16 spin-polarized electrons on Haldane's sphere at 2l = 29 with softened Coulomb repulsion in the n = 2 level

N = 16 spin-polarized electrons share the 30 orbitals of one Landau level on a sphere, a finite shell with l = 29/2. That is the value 2l = 2 N − 3 of the Moore–Read ν = 1/2 state. With n_m the number of pairs of angular momentum 2l − m (m odd), and Haldane's pseudopotentials V_m as coefficients,
H = 0.3603 n₁ + 0.3173 n₃ + 0.2765 n₅ + 0.2402 n₇ + 0.2154 n₉ + 0.1981 n₁₁ + 0.1856 n₁₃ + 0.1763 n₁₅ + 0.1692 n₁₇ + 0.1638 n₁₉ + 0.1597 n₂₁ + 0.1567 n₂₃ + 0.1546 n₂₅ + 0.1533 n₂₇ + 0.1527 n₂₉.
These are the rounded values for 1/√(r² + 1) (in units of e²/εℓ) in the n = 2 Landau level, with r the chord in magnetic lengths ℓ and radius √(25/2). There is no neutralizing background. Bound the ground-state energy E.

Bounds are rounded outwards (lower ones down, upper ones up), and the certificate's constant down. Gaps come from the printed numbers.

The 15 numbers n_m ≥ 0 sum to 120. Spread evenly over the pair states they give 28.646, the mean energy of all 1.4×10⁸ states. The occupations 001111111000000000111111111000 of the L_z orbitals give E ≤ 28.112. An unrestricted determinant (0.4 s) gives E ≤ 28.089. Gaps to the best upper bound are given as shares of the 0.557 gained below that mean.

Minimizing ⟨H⟩ over mean n_m, under conditions that every state obeys, bounds E from below. The rank-k density multipole has the square G_k = 16 + 2 Σ R_k(m) n_m ≥ 0, where the 6j symbol in R_k(m) = 30(−1)^m{29/2 29/2 29−m; 29/2 29/2 k} makes it a polynomial in x = (29 − m)(30 − m)/449.5 − 1: R₁ = x, R₂ = (2697 x² + 6 x − 899)/1792. The 14 holes form h_m = n_m − (1/15) w_m ≥ 0 pairs in a channel of w_m states, so n₁ ≥ 19/5, n₃ ≥ 53/15, n₅ ≥ 49/15 and so on.
With G₁ alone, the minimum 25.835 has n₉ ≈ 119.28 and n₁₁ = 28/39, where R₁ ≈ −0.066, −0.239 and G₁ = 0. Dually, with rounded multipliers, every V_m ≥ 0.2219 + 0.0997 R₁, and Σ R_k n_m ≥ −8, so E ≥ 120·0.2219 − 8·0.0997 ≥ 25.830.
With G₁ and G₂ alone, the minimum 27.706 has n₁ ≈ 21.62, n₉ ≈ 78.08 and n₂₉ ≈ 20.31, where R₂ ≈ 0.480, −0.495, 1.000 and G₁ = G₂ = 0. Dually, again with rounded multipliers, every V_m ≥ 0.2416 + 0.1254 R₁ + 0.0364 R₂, so E ≥ 120·0.2416 − 8·0.1618 ≥ 27.697.
With G₁, …, G₃ alone, the minimum 27.718 has n₁ ≈ 22.23, n₉ ≈ 70.97, n₁₁ ≈ 7.28 and n₂₉ ≈ 19.53, where R₃ ≈ 0.115, 0.093, 0.323, −1.000 and G₁ = G₂ = G₃ = 0.
With G₁, …, G₅ alone, the minimum 27.765 has n₁ ≈ 20.47, n₇ ≈ 18.52, n₉ ≈ 55.14, n₂₁ ≈ 3.43 and n₂₃ ≈ 22.43, where R₅ ≈ −0.391, 0.240, −0.105, 0.329, 0.009 and G₁ = G₂ = G₃ = G₅ = 0.
Each row gives the bound, and the multipole that its minimum violates most, both from unrounded n_m.
conditions | E ≥ | gap | worst multipole | time
G_k, k ≤ 1 | 25.835 | 405% | G₂ = −103 | <1 ms
G_k, k ≤ 2 | 27.706 | 69% | G₂₁ = −59 | <1 ms
G_k, k ≤ 3 | 27.718 | 67% | G₅ = −60 | <1 ms
G_k, k ≤ 4 | 27.718 | 67% | G₅ = −60 | <1 ms
G_k, k ≤ 5 | 27.765 | 58% | G₆ = −56 | 1 ms
G_k, k ≤ 6 | 27.818 | 49% | G₇ = −57 | 2 ms
G_k, k ≤ 8 | 27.901 | 34% | G₁₁ = −29 | 3 ms
G_k, k ≤ 10 | 27.901 | 34% | G₁₁ = −29 | 4 ms
G_k, k ≤ 12 | 27.906 | 33% | G₁₇ = −27 | 5 ms
G_k, k ≤ 16 | 27.906 | 33% | G₁₇ = −20 | 7 ms
G_k, k ≤ 20 | 27.909 | 32% | all ≥ 0 | 10 ms
all G_k, holes | 27.910 | 32% | all ≥ 0 | 20 ms
Onsager's choice, subtracting the potential's own multipole expansion, gives 27.863 (gap 41%).

A rounded certificate for the full linear program subtracts
0.0639 G₁ + 0.01982 G₂ + 0.0013 G₃ + 0.00276 G₅ + 0.00353 G₆ + 0.00193 G₇ + 0.00024 G₈ + 0.00012 G₁₂ + 0.00036 G₁₇ + 0.00048 G₁₈ + 0.00018 G₁₉ + 0.00048 h₁₇ + 0.00046 h₁₉ + 0.00003 h₂₁
from H, leaving the constant −1.512442 and pair energies ≥ 0.245180. So E ≥ 120·0.245180 − 1.512442 ≥ 27.909. The best trial state's excess of 0.180 over that sits, by unrounded values, in G₁ (31%), G₂ (24%), G₆ (12%), G₅ (9%), G₃ (8%) and G₇ (7%), with the other 9% in smaller terms. The unrounded certificate, which isn't printed, proves the stronger 27.910.

For cubic O, O†O + OO† has no three-body part, so it constrains the n_m too. Its positivity for O = a†a†a† (T1: 39 blocks up to 5×5, 90 ms) gives 27.938 (gap 27%). Adding O = a†a†a (T2: 43 blocks up to 15×15, 0.2 s) gives 27.978 (gap 20%). In all, 27.978 ≤ E ≤ 28.089, with the lower bound from the run with T2, whose own certificate isn't printed.

The mean n_m for m ≤ 19 at each optimum, and the structure factor from all the unrounded n_m (uncertified):
m | x | spread evenly | linear program | + T1, T2 | best trial
1 | 0.81 | 15.72 | 15.13 | 14.17 | 14.63
3 | 0.56 | 14.62 | 6.84 | 9.39 | 10.88
5 | 0.33 | 13.52 | 7.30 | 11.93 | 12.90
7 | 0.13 | 12.41 | 29.46 | 18.54 | 13.93
9 | −0.07 | 11.31 | 11.83 | 13.99 | 13.70
11 | −0.24 | 10.21 | 10.25 | 12.22 | 11.96
13 | −0.39 | 9.10 | 11.82 | 8.94 | 9.68
15 | −0.53 | 8.00 | 6.09 | 6.50 | 7.87
17 | −0.65 | 6.90 | 1.67 | 5.07 | 6.34
19 | −0.76 | 5.79 | 1.40 | 4.43 | 5.25
G_k/16 for k = 1, …, 12, linear program: 0, 0, 0, 2.60, 0, 0, 0, 0, 1.84, 0.32, 0.38, 0.
+ T1, T2: 0.00, 0.04, 0.36, 1.63, 0.32, 0.23, 0.29, 0.52, 0.70, 0.65, 0.54, 0.54.
Best trial: 0.05, 0.13, 0.69, 1.02, 0.37, 0.38, 0.42, 0.48, 0.52, 0.57, 0.62, 0.63.

Adding ⟨H⟩ ≤ 28.089 and extremizing each quantity proves that every ground state has 7.21 ≤ ⟨n₁⟩ ≤ 17.88, 7.14 ≤ ⟨n₃⟩ ≤ 23.86, 1.50 ≤ ⟨G₄⟩ ≤ 30.11 and G₁ ≤ 1.77. As L(L + 1) = 224.75 G₁, its angular momentum is L ≤ 19, out of a possible 112.